Lowest level of a pentomino with free, repulsive and attractive walls

A B ·
C D E

In the union of these 5 unit squares, a particle has the energy ∫|∇ψ|² + ∮αψ², so that ∂ψ/∂n + αψ = 0 on the boundary. Here α = −1.5 along the left of AC; α = 1 along the top of AB; and α = 0 (free, or Neumann) on every other wall. Bound the lowest eigenvalue λ, in the continuum, and decide its sign. Also bound s = ∫ψ² over the wall with α = −1.5, for the normalized ground state.

Bounds are rounded outwards (lower ones down, upper ones up). Gaps and the bounds on s come from the printed numbers.

A constant ψ gives λ ≤ (1×2 − 1.5×2)/5 = −1/5. Along a straight run of squares, the energy per unit probability is at least the lowest level of an interval with the same length and end coefficients.

direction | runs | length | α at the ends | level ≥
along x | AB | 2 | −1.5, 0 | −2.2718
along x | CDE | 3 | −1.5, 0 | −2.2512
along y | AC, BD | 2 | 0, 1 | 0.2899
along y | E | 1 | 0, 0 | 0

No square's two runs are cheaper than E's, so slicing gives λ ≥ −2.2512.

From above, try a piecewise bilinear ψ with these corner values:

 9  2  1  ·
17  4  1  0
20  4  1  1

Summed over A to E, ∫|∇ψ|² = (786 + 34 + 1284 + 54 + 4)/6 = 1081/3 and ∫ψ² = (2688 + 160 + 5196 + 252 + 22)/36 = 4159/18. The integral of ψ² is 1552/3 where α = −1.5 and 110/3 where α = 1. So λ ≤ −6822/4159 ≤ −1.640.

Hersch's method gives each shared edge its own number p, and adds p∫ψ² over that edge to the energy on one side and −p∫ψ² on the other, which changes nothing in total. Each square then separates into intervals with these Robin coefficients at their ends (α at walls), and λ is at least the lowest square's level. The table gives each interval's two coefficients and its ground state, with rounded constants and coordinates measured within the square, and adds up the exact levels, each rounded down.

square | x ends: ground state | y ends: ground state | level ≥
A | (−1.5, 1.429): cosh(1.50(1−x) + 1.8) | (−0.32, 1): sin(0.541(1−y) + 0.50) | −2.2614 + 0.2923 = −1.9691
B | (−1.429, 0): cosh(1.56(1−x)) | (−0.202, 1): cos(0.684y + 0.29) | −2.4362 + 0.4675 = −1.9687
C | (−1.5, 1.456): cosh(1.50(1−x) + 2.1) | (0, 0.32): cos(0.537y) | −2.2570 + 0.2886 = −1.9684
D | (−1.456, 1.243): cosh(1.47(1−x) + 1.2) | (0, 0.202): cos(0.435y) | −2.1577 + 0.1891 = −1.9686
E | (−1.243, 0): cosh(1.40(1−x)) | (0, 0): 1 | −1.9683

Hence λ ≥ −1.9691, set by A. Subdividing tightens this. Each row below uses the optimal p on its grid for the lower bound, and Rayleigh–Ritz with piecewise biquadratic functions for the upper one. The best trial state's kinetic energy is 2.33. Graded parts grow as 1:3:5:… from both ends.

parts per side | numbers p | functions | lower | upper | gap/kinetic energy | time
1 | 5 | 31 | −1.9686 | −1.9554 | 0.57% | 5 ms
2 equal | 30 | 101 | −1.9683 | −1.9671 | 0.052% | 9 ms
4 graded | 140 | 361 | −1.96813 | −1.96786 | 0.012% | 10 ms
8 graded | 600 | 1361 | −1.968082 | −1.968048 | 0.0015% | 50 ms
16 graded | 2480 | 5281 | −1.9680689 | −1.9680634 | 0.00024% | 0.2 s

The attraction pulls λ below zero, which the constant trial state is the first to prove.

If α = −1.5 is changed to β, the old ground state shows that the new level is at most −1.9680634 + (β + 1.5)s.

β | lower | upper | hence
−2.25 | −4.7734 | −4.7733 | s ≤ 3.75
−1.65 | −2.4378 | −2.4376 | s ≤ 3.14
−1.35 | −1.5450 | −1.5449 | s ≥ 2.82
−0.75 | −0.33427 | −0.33426 | s ≥ 2.17

The best biquadratic trial state has s = 2.98.